Delsarte–Yudin and Cohn–Woo three-point bounds for 28 particles on the sphere S³ with the Coulomb repulsion 1/r

N = 28 classical particles lie on the unit sphere in ℝ⁴, and r is the chord between two. The energy E sums 1/r over all 378 pairs, and E₀ is its minimum.

Bounds are rounded outwards (lower ones down, upper ones up). The percentages that pairs and triples leave or close come from the printed bounds, and shares of the slack are rounded so that they add up.

With t = x·y = 1 − r²/2, a pair has f(t) = 1/(2 − 2t)^(1/2). The zonal polynomials of S³ are P₁ = t, P₂ = (4t² − 1)/3, P₃ = 2t³ − t, P₄ = (16t⁴ − 12t² + 1)/5, P₅ = (16t⁵ − 16t³ + 3t)/3, P₆ = (64t⁶ − 80t⁴ + 24t² − 1)/7, … By the addition theorem, each structure factor S_k = 1 + (1/14) Σ_pairs P_k(t) is a sum of squares. For h = Σ c_k P_k,
E = 392 c₀ − 14 h(1) + Σ_pairs (f − h) + 14 Σ_(k≥1) c_k S_k,
so E₀ ≥ 392 c₀ − 14 h(1) if h ≤ f and c₁, c₂, … ≥ 0.

Where should h touch f? The uniform moments are ⟨t^j⟩ = 0, 1/4, 0, 1/8, 0, 5/64, … If S₁ to S_m vanished, a particle's 27 partners would have Σ t^j = 28⟨t^j⟩ − 1 = −1, 6, −1, 5/2, −1, 19/16, … up to j = m. Rule m, the Gauss or Radau quadrature for these sums, puts w partners at each root t of a polynomial. As f's derivatives are nonnegative, its Hermite interpolant there is an h ≤ f. Each has c_k ≥ 0, and proves E₀ ≥ 14 Σ w f. The last column is the rule's own 1 + Σ w P_(m+1)(t), which no real configuration can make negative. All entries are calculated from the unrounded t and w.
m | polynomial | t (w) | f(t) | lower bound | S_(m+1)
1 | 27t + 1 | −1/27 (27) | 0.6944 | 262.4 | −8.0
2 | (t + 1)(26t − 5) | −1 (5.19), 5/26 (21.81) | 0.5000, 0.7868 | 276.5 | −8.1
3 | 23t² + 3t − 5 | −0.536 (12.69), 0.406 (14.31) | 0.5705, 0.9171 | 285.09 | −3.4
4 | (t + 1)(30t² − 4t − 5) | −1 (1.69), −0.347 (13.86), 0.480 (11.45) | 0.5000, 0.6093, 0.9809 | 287.28 | −2.5
5 | 14t³ + 6t² − 5t − 1 | −0.771 (5.01), −0.178 (12.29), 0.521 (9.7) | 0.5313, 0.6516, 1.021 | 288.067 | 0.57
At m = 6 the rule needs w = −1.4 at t = −1. Rule 5 has S₇ = 4.6, S₈ = 1.2, S₉ = −1.5, S₁₀ = 1.1, S₁₁ = 1.0. Imposing S_k ≥ 0 up to k = 20 gives 288.140.

For an explicit h of degree 5, round the nodes to −0.8, −0.8, −0.2, −0.2, 0.5, 0.5 (doubled where h is tangent). Calculated unrounded and shown to 6 decimals, f's divided differences are
order 0: 0.527046, 0.527046, 0.645497, 0.645497, 1, 1
order 1: 0.146402, 0.197418, 0.268957, 0.506433, 1
order 2: 0.085028, 0.119232, 0.339251, 0.705096
order 3: 0.057007, 0.169245, 0.522637
order 4: 0.086337, 0.27184
order 5: 0.142694
h = 0.527046 + 0.146402(t + 0.8) + 0.085028(t + 0.8)² + 0.057007(t + 0.8)²(t + 0.2) + 0.086337(t + 0.8)²(t + 0.2)² + 0.142694(t + 0.8)²(t + 0.2)²(t − 0.5)
= 0.706266 + 0.345622t + 0.253089t² + 0.275344t³ + 0.300378t⁴ + 0.142694t⁵
= 0.807085 + 0.527886 P₁ + 0.35878 P₂ + 0.209019 P₃ + 0.093868 P₄ + 0.026755 P₅.
Here f − h = (t + 0.8)²(t + 0.2)²(t − 0.5)² f⁽⁶⁾(ξ)/720 ≥ 0, h(1) = 2.023393 and E₀ ≥ 288.04.

Could real particles follow rule 5? Call its shells A, B, C. The polynomials ℓ_a = Σ ℓ_ak P_k that are 1 on shell a and 0 on the others are 0.2052 − 0.447 P₁ + 0.9776 P₂, 0.3659 − 0.6047 P₁ − 1.8085 P₂, 0.4289 + 1.0517 P₁ + 0.8309 P₂. Sums of their products would be uniform averages, so a pair in shell c, at t, would carry 28 Σ ℓ_ak ℓ_bk P_k(t)/n_k − ℓ_a(1)δ_bc − ℓ_b(1)δ_ac triangles with the other sides a and b, where n_k = 1, 4, 9 counts harmonics. The table uses the unrounded t and ℓ, and takes each triangle on one of its sides.
ab on c | Gram determinant | count
AA on A | −1.704 | −0.003
AB on A | −0.434 | 0.158
AC on A | 0.158 | 3.855
BB on A | 0.293 | 6.457
BC on A | 0.245 | 5.677
CC on A | −0.556 | 0.167
BB on B | 0.894 | 4.425
BC on B | 0.699 | 4.236
CC on B | 0.33 | 3.15
CC on C | 0.469 | 4.621
The count is negative for AA on A. The count is positive, although a negative determinant forbids the triangle, for AB on A and CC on A.

For three distinct particles x, y, z let u = x·y, v = x·z, p = y·z − uv and q = (1 − u²)(1 − v²). The zonal polynomials of the azimuths about x become Q₀ = 1, Q₁ = p, Q₂ = (3p² − q)/2, Q₃ = (5p³ − 3pq)/2, Q₄ = (35p⁴ − 30p²q + 3q²)/8, Q₅ = (63p⁵ − 70p³q + 15pq²)/8, … Averaged over triples, M_k[i, j] = 26⟨u^i v^j Q_k⟩ + ⟨u^(i+j) (1 − u²)^k⟩ is positive semidefinite, by the same addition theorem, and the Gram determinant requires q ≥ p². A semidefinite program adds this up to total degree D, and interval arithmetic verifies its bound.
D | moments | nearest shells t (w) with w > 0.06, uncertified | lower bound | seconds
10 | 66 | −0.81 (3.9), −0.41 (4.9), −0.09 (8.9), 0.53 (9.3) | no gain | 0.6
12 | 101 | …, −0.38 (5.2), −0.11 (6.2), −0.02 (2.3), 0.49 (0.9), 0.53 (8.4) | 288.149 | 0.8
14 | 146 | …, −0.31 (6.5), −0.06 (6.2), 0.23 (0.4), 0.53 (8.9), 0.61 (0.2) | 288.170 | 2.6
16 | 203 | …, −0.38 (4.9), −0.16 (6.2), 0.07 (2.8), 0.38 (0.5), 0.54 (8.6) | 288.198 | 22

The best of 1000 numerical descents has, numerically, 4 kinds of site (8 + 8 + 8 + 4), with t from −0.908 to 0.646. Its verified energy gives 288.198 ≤ E₀ ≤ 288.336. Random positions average 320.86, so the correlation energy (the amount that the upper bound saves) is 32.52. Pairs alone leave 0.60% of the correlation energy. Triples close 0% of that at D = 10, 4.6% at D = 12, 15.3% at D = 14 and 29.6% at D = 16, leaving 0.42%.

At D = 16 the gain over pairs (uncertified) falls to 13% without M₁, 33% without M₂, 19% without M₃, 69% without M₄ and 44% without M₅. It stays above 95% without any one of q ≥ p² and M₀. These tests don't cover the other constraints. S₁ to S₉ are 0, 0.00013, 0, 0.0047, 0.00066, 1.1, 3.6, 0.76, 0.24 in the relaxed optimum (where 0 means under 10⁻⁴) and 0, 0.00046, 0.00083, 0.011, 0.020, 1.4, 3.2, 0.70, 0.27 in the trial. On the trial, the certificate's slack comes from penalized triangles (29%), M₄ (21%), M₅ (20%), M₃ (11%), M₂ (8%), M₁ (6%) and smaller terms (5%). No pair's slack can exceed the gap, so interval bounds on it show that a ground state has every r ≥ 0.39.